The saturation field of a spin-½ Heisenberg strip with four sites, two triangles and two pentagons per cell

Each cell n ∈ ℤ has spins aₙ, bₙ, cₙ and dₙ of length ½ (ħ = 1), and

H = H₀ − h Sᶻ_total, with H₀ = Σₙ [0.5 (aₙ·bₙ + bₙ·aₙ₊₁ + cₙ·dₙ) + aₙ·cₙ + aₙ·dₙ + cₙ·bₙ₊₁ + dₙ·bₙ₊₁].

Bracket h_sat, the least h at which the polarized state is a ground state.

Upper bounds are rounded up.

The polarized state has ⟨H₀⟩ = 3 × 0.5 × 1/4 + 4 × 1/4 = 1.375 per cell. A magnon (one spin lowered by a step) of momentum k costs an eigenvalue of h + T, where the Hermitian matrix T has

T_aa = −1.5, T_bb = −1.5, T_cc = −1.25, T_dd = −1.25, T_ab = 0.25 (1 + e^(−ik)), T_ac = 0.5, T_ad = 0.5, T_bc = 0.5 e^(−ik), T_bd = 0.5 e^(−ik), T_cd = 0.25.

With u = cos k, det(h + T) = (h − 1.5)(h³ − 4h² − 0.125uh + 4.125h + 0.5u² + 0.375u − 0.875). This is h(h − 2)²(h − 1.5) at k = 0 and (h − 1.5)²(h² − 2.5h + 0.5) at k = π. Over all k, the largest root in h occurs at k ≈ 0.521π. Below it a magnon lowers the energy, so h_sat ≥ h₁ ≈ 2.478438.

For each spin let ν = ½ − Sᶻ and β = S⁺. Then, summing the quadratic form over sites, H = const + β†(h + T)β + V, with

V = Σₙ [0.5 [ν(aₙ)ν(bₙ) + ν(bₙ)ν(aₙ₊₁) + ν(cₙ)ν(dₙ)] + ν(aₙ)ν(cₙ) + ν(aₙ)ν(dₙ) + ν(cₙ)ν(bₙ₊₁) + ν(dₙ)ν(bₙ₊₁)].

Every part is nonnegative at h₁, so h_sat = h₁ exactly.

For comparison, H is the sum of the translates of

K = (1/4) (a₁·b₁ + a₂·b₂) + a₁·c₁ + a₁·d₁ + c₁·b₂ + d₁·b₂ + (1/2) (b₁·a₂ + c₁·d₁) − h[(1/2) (aᶻ₁ + aᶻ₂ + bᶻ₁ + bᶻ₂) + cᶻ₁ + dᶻ₁],

whose polarized state lies below all its states with 1, 2, 3 and 4 magnons beyond h ≈ 3.1861, 2.674, 2.070 and 1.319 respectively (no larger number needs more than the highest of these), so h_sat ≤ 3.187. Adding to K the best terms that cancel between translates gives 2.47844.

With coupling g on aₙ·bₙ + bₙ·aₙ₊₁ + cₙ·dₙ, the cluster d₁…c₃ confirms each h₁ as h_sat to 0.00001:

g | h₁ | reached at
−0.5 | 2 | k = 0
0.25 | 2.2168 | k ≈ 0.556π
0.75 | 2.7865 | k ≈ 0.473π
1 | 3.1422 | k ≈ 0.408π
1.5 | 4.0029 | k ≈ 0.160π
2 | 5 | k = 0